Two-electron density-matrix bounds for GeBr₂, (14e, 10o)

The model geometry is C2v, with these bond lengths in Å: each Ge–Br 2.35. Angle: Br1–Ge–Br2 101°. H is the Coulomb Hamiltonian of 14 electrons in the 10 natural orbitals of a ¹A₁ CASSCF/def2-SVP solution, with 44 inner orbitals (18 a₁, 5 a₂, 7 b₁, 14 b₂) kept full. This finite model is defined by its integrals in double precision, and its lower bounds say nothing about the continuum.

Orbitals (C2v labels; main atomic weights):
1 (a₁): nonbonding; Br 4p 96%
2 (b₂): nonbonding; Br 4p 98%
3 (a₂): nonbonding π; Br 4p 99%
4 (b₁): π(Ge–Br); Br 4p 87%, Ge 4p 13%
5 (a₁): σ(Ge–Br); Br 4p 62%, Ge 4s 27%
6 (b₂): σ(Ge–Br); Br 4p 78%, Ge 4p 20%
7 (a₁): on Ge; Ge 4s 60%, Ge 4p 28%
8 (b₁): π*(Ge–Br); Ge 4p 84%, Br 4p 12%
9 (a₁): σ*(Ge–Br); Ge 4p 52%, Br 4p 28%
10 (b₂): σ*(Ge–Br); Ge 4p 65%, Br 4p 23%

The determinant Φ with occupations |2222222000⟩ lies at −7219.3926 hartree. E is H's lowest singlet eigenvalue, in millihartree (mEh) from there, and −E will be called the correlation energy. How closely does each positivity condition bound E, and what does it forbid?

Energy bounds are rounded outwards (lower ones down, upper ones up). The gaps and percentages that follow come from the printed numbers, and are rounded down where marked ≥.

⟨H⟩ is linear in the one- and two-electron density matrices (the moments), so its minimum under conditions that every state obeys is a lower bound, here certified in interval arithmetic. The minimizing moments are called the optimum. With annihilators a, occupations n = a†a and their total N, ⟨B†B⟩ ≥ 0 for any linear combination B of monomials aa (D), a†a† (Q) or a†a (G). For aaa (T1) or a†aa (T2), the three-electron terms cancel in ⟨B†B + BB†⟩ ≥ 0. The moments are spin-invariant, and obey the sum rules ⟨X(N − 14)⟩ = ⟨XS_z⟩ = 0 for X = 1 or a†a. So the 14 electrons form 28 singlet and 63 triplet pairs, and the 6 holes 6 and 9. The 737 distinct moments fill blocks of these sizes.
operators | A₁ | A₂ | B₁ | B₂
D, Q, spin 0 | 20 | 10 | 11 | 14
D, Q, spin 1 | 10 | 10 | 11 | 14
G, spin 0 | 30 | 20 | 22 | 28
G, spin 1 | 30 | 20 | 22 | 28
T1, spin 1/2 | 88 | 77 | 78 | 87
T1, spin 3/2 | 26 | 34 | 30 | 30
T2, spin 1/2 | 268 | 232 | 236 | 264
T2, spin 3/2 | 114 | 111 | 108 | 117

H couples Φ by V = 73 mEh to a function with occupations |2222220200⟩ that lies Δ = 418 above it, so those two alone reach about Δ/2 − √(V² + Δ²/4) = −12. Full CI (1,294 ¹A₁ functions) gives a state Ψ with the leading weights |2222222000⟩ 0.941, |2222220200⟩ 0.021, |2222112011⟩ 0.0044, |2222220002⟩ 0.0031, |2222022020⟩ 0.0029, |2221212101⟩ 0.0028 and occupations 1.998, 1.997, 1.994, 1.991, 1.982, 1.977, 1.939, 0.062, 0.031, 0.029. Ψ proves E ≤ −48.5867 and is numerically exact, so a lower bound's gap to that is its own slack. Among cheaper upper bounds, CISD (74 functions) gives −45.5, CISDT (308 functions) gives −47.31 and CISDTQ (785 functions) gives −48.536.

In the ladder, Pauli caps each spin orbital at one electron. An eigenvalue is the least value of a condition's mean square over B with coefficients of norm 1, and the last column has those below −10⁻⁵ of the next two conditions, at each optimum.
conditions | E ≥ | gap | gap over −E | seconds | eigenvalues
D | −11230 | 11181.4133 | 23013% | 0.3 | Q −6.0, G −42
D+Pauli | −8836 | 8787.4133 | 18086% | 0.3 | Q −1.0, G −11
DQ | −162.0 | 113.4133 | 233% | 0.4 | G −0.57, T1 −0.15
DG | −74.1 | 25.5133 | 53% | 0.6 | Q −0.058, T1 −0.039
DQG | −53.83 | 5.2433 | 11% | 0.8 | T1 −0.0069, T2 −0.0093
DQG+T1 | −51.79 | 3.2033 | 6.6% | 1.8 | T2 −0.0030
DQG+T2 | −48.7212 | 0.1345 | 0.28% | 13 | –
DQG+T1+T2 | −48.7212 | 0.1345 | 0.28% | 13 | –

D alone lets orbital 6 [σ(Ge–Br)] hold 5.89 electrons, and Pauli closes 21% of the D gap.

The D+Pauli optimum violates Q, for example on orbitals 1 [nonbonding] and 3 [nonbonding π]. For B = a†₁↑a†₃↑, B†B = (1−n₁↑)(1−n₃↑) = 1 − n₁↑ − n₃↑ + n₁↑n₃↑ has the rounded mean 0.000 in Ψ, but −0.990 in that optimum. In all, Q closes 99% of the D+Pauli gap. Imposing this inequality alone gains next to nothing. All of Q on these 2 orbitals gains next to nothing.

The DQ optimum violates G, for example on orbitals 9, 10 [σ*(Ge–Br)]. For B = a†₉↑a₁₀↑, B†B = (1−n₉↑)n₁₀↑ = n₁₀↑ − n₉↑n₁₀↑ has the mean 0.014 in Ψ, but −0.056 in that optimum. In all, G closes 95% of the DQ gap. Imposing this inequality alone gives E ≥ −158.7, or 3.1% of the gain from G. All of G on these 2 orbitals gives E ≥ −157.6, or 4.1% of that gain.

The DG optimum violates Q, for example on orbitals 1, 2 [nonbonding]. Take B₁ = a†₁↑a†₁↓ and B₂ = a†₂↑a†₂↓.
rounded mean of | Ψ | DG
B₁†B₁ = (1−n₁↑)(1−n₁↓) = 1 − n₁↑ − n₁↓ + n₁↑n₁↓ | 0.000 | 0.005
B₂†B₂ = (1−n₂↑)(1−n₂↓) = 1 − n₂↑ − n₂↓ + n₂↑n₂↓ | 0.000 | 0.002
B₁†B₂ = a₁↓a₁↑a†₂↑a†₂↓ = a†₂↑a†₂↓a₁↓a₁↑ | 0.000 | −0.014
In the last column the cross term's size exceeds the Cauchy–Schwarz limit √(0.005×0.002) = 0.003. For B = B₁ + B₂, ⟨B†B⟩ = 0.005 + 0.002 − 2×0.014 = −0.021, against 0.000 in Ψ. In all, Q closes 79% of the DG gap. Imposing this 2×2 block alone gains next to nothing. All of Q on these 2 orbitals gives E ≥ −73.2, or 4.4% of the gain from Q.

The DQG optimum violates T1, for example on orbitals 5 [σ(Ge–Br)], 7 [on Ge], 8 [π*(Ge–Br)] and 10 [σ*(Ge–Br)]. Take B₁ = a₁₀↑a₈↑a₅↓ and B₂ = a₁₀↑a₈↑a₇↓ (braces are anticommutators).
rounded mean of | Ψ | DQG
{B₁†, B₁} = n₅↓n₈↑n₁₀↑ + (1−n₅↓)(1−n₈↑)(1−n₁₀↑) = 1 − n₅↓ − n₈↑ − n₁₀↑ + n₅↓n₈↑ + n₅↓n₁₀↑ + n₈↑n₁₀↑ | 0.0063 | 0.0081
{B₂†, B₂} = n₇↓n₈↑n₁₀↑ + (1−n₇↓)(1−n₈↑)(1−n₁₀↑) | 0.0043 | 0.0005
{B₁†, B₂} = [n₈↑n₁₀↑ − (1−n₈↑)(1−n₁₀↑)]a†₅↓a₇↓ = −(1 − n₈↑ − n₁₀↑)a†₅↓a₇↓ | −0.0027 | −0.0053
In the last column the cross term's size exceeds the Cauchy–Schwarz limit √(0.0081×0.0005) = 0.0020. For B = B₁ + 2B₂, ⟨B†B + BB†⟩ = 0.0081 + 4×0.0005 − 4×0.0053 = −0.0111, against 0.0127 in Ψ. In all, T1 closes 39% of the DQG gap. Imposing this 2×2 block alone gives E ≥ −53.74, or 4.4% of the gain from T1. All of T1 on these 4 orbitals gives E ≥ −53.65, or 8.8% of that gain.

The DQG optimum violates T2, for example on orbitals 5 [σ(Ge–Br)], 7 [on Ge] and 8 [π*(Ge–Br)]. Take B₁ = a†₅↓a₈↑a₇↑ and B₂ = a†₅↓a₈↑a₅↑.
rounded mean of | Ψ | DQG
{B₁†, B₁} = (1−n₅↓)n₇↑n₈↑ + n₅↓(1−n₇↑)(1−n₈↑) = n₅↓ − n₅↓n₇↑ − n₅↓n₈↑ + n₇↑n₈↑ | 0.0077 | 0.0072
{B₂†, B₂} = n₅↑(1−n₅↓)n₈↑ + (1−n₅↑)n₅↓(1−n₈↑) | 0.0053 | 0.0017
{B₁†, B₂} = [(1−n₅↓)n₈↑ − n₅↓(1−n₈↑)]a†₇↑a₅↑ = −(n₅↓ − n₈↑)a†₇↑a₅↑ | −0.0034 | −0.0056
In the last column the cross term's size exceeds the Cauchy–Schwarz limit √(0.0072×0.0017) = 0.0035. For B = B₁ + B₂, ⟨B†B + BB†⟩ = 0.0072 + 0.0017 − 2×0.0056 = −0.0023, against 0.0062 in Ψ. In all, T2 closes 97% of the DQG gap. Imposing this 2×2 block alone gives E ≥ −53.79, or 0.8% of the gain from T2. All of T2 on these 3 orbitals gives E ≥ −53.42, or 8.0% of that gain.

The DQG+T1 optimum violates T2, for example on orbitals 5 [σ(Ge–Br)] and 7 [on Ge]. Take B₁ = a†₇↓a₇↑a₅↑ and B₂ = a†₅↓a₇↑a₅↑.
rounded mean of | Ψ | DQG+T1
{B₁†, B₁} = n₅↑n₇↑(1−n₇↓) + (1−n₅↑)(1−n₇↑)n₇↓ = n₇↓ + n₅↑n₇↑ − n₅↑n₇↓ − n₇↑n₇↓ | 0.0032 | 0.0043
{B₂†, B₂} = n₅↑(1−n₅↓)n₇↑ + (1−n₅↑)n₅↓(1−n₇↑) | 0.0041 | 0.0028
{B₁†, B₂} = −[n₅↑n₇↑ − (1−n₅↑)(1−n₇↑)]a†₅↓a₇↓ = (1 − n₅↑ − n₇↑)a†₅↓a₇↓ | −0.0034 | −0.0045
In the last column the cross term's size exceeds the Cauchy–Schwarz limit √(0.0043×0.0028) = 0.0035. For B = B₁ + B₂, ⟨B†B + BB†⟩ = 0.0043 + 0.0028 − 2×0.0045 = −0.0019, against 0.0005 in Ψ. In all, T2 closes 96% of the DQG+T1 gap. Imposing this 2×2 block alone gives E ≥ −51.69, or 3.3% of the gain from T2. All of T2 on these 2 orbitals gives E ≥ −51.69, or 3.3% of that gain.

The optima's moments, here and above, are uncertified. In this selection, n with no arrow counts both spins, and S is an orbital's spin.
rounded mean of | Ψ | DQG+T1+T2 | DQG+T1 | DQG | DQ
n₁ | 1.998 | 1.998 | 1.997 | 1.997 | 1.984
n₂ | 1.997 | 1.997 | 1.996 | 1.996 | 1.930
n₃ | 1.994 | 1.994 | 1.992 | 1.992 | 1.973
n₄ | 1.991 | 1.990 | 1.989 | 1.988 | 1.870
n₅ | 1.982 | 1.982 | 1.981 | 1.978 | 1.933
n₆ | 1.977 | 1.977 | 1.975 | 1.974 | 1.906
n₇ | 1.939 | 1.939 | 1.933 | 1.929 | 1.890
n₈ | 0.062 | 0.062 | 0.073 | 0.081 | 0.282
n₉ | 0.031 | 0.031 | 0.034 | 0.035 | 0.117
n₁₀ | 0.029 | 0.029 | 0.031 | 0.033 | 0.116
a†₈↑a†₈↓a₇↓a₇↑ | −0.144 | −0.144 | −0.152 | −0.160 | −0.156
a†₁₀↑a†₁₀↓a₇↓a₇↑ | −0.055 | −0.055 | −0.058 | −0.064 | −0.141
a†₉↑a†₉↓a₅↓a₅↑ | −0.054 | −0.055 | −0.071 | −0.082 | −0.170
S₄·S₈ | −0.005 | −0.005 | −0.005 | −0.006 | −0.064
S₉·S₁₀ | −0.005 | −0.005 | −0.004 | −0.003 | 0.044

So −48.7212 ≤ E ≤ −48.5867. CISD provably holds at least 45.5/53.83 ≥ 84.5% of the correlation energy by DQG, and 45.5/48.7212 ≥ 93.3% by DQG+T1+T2.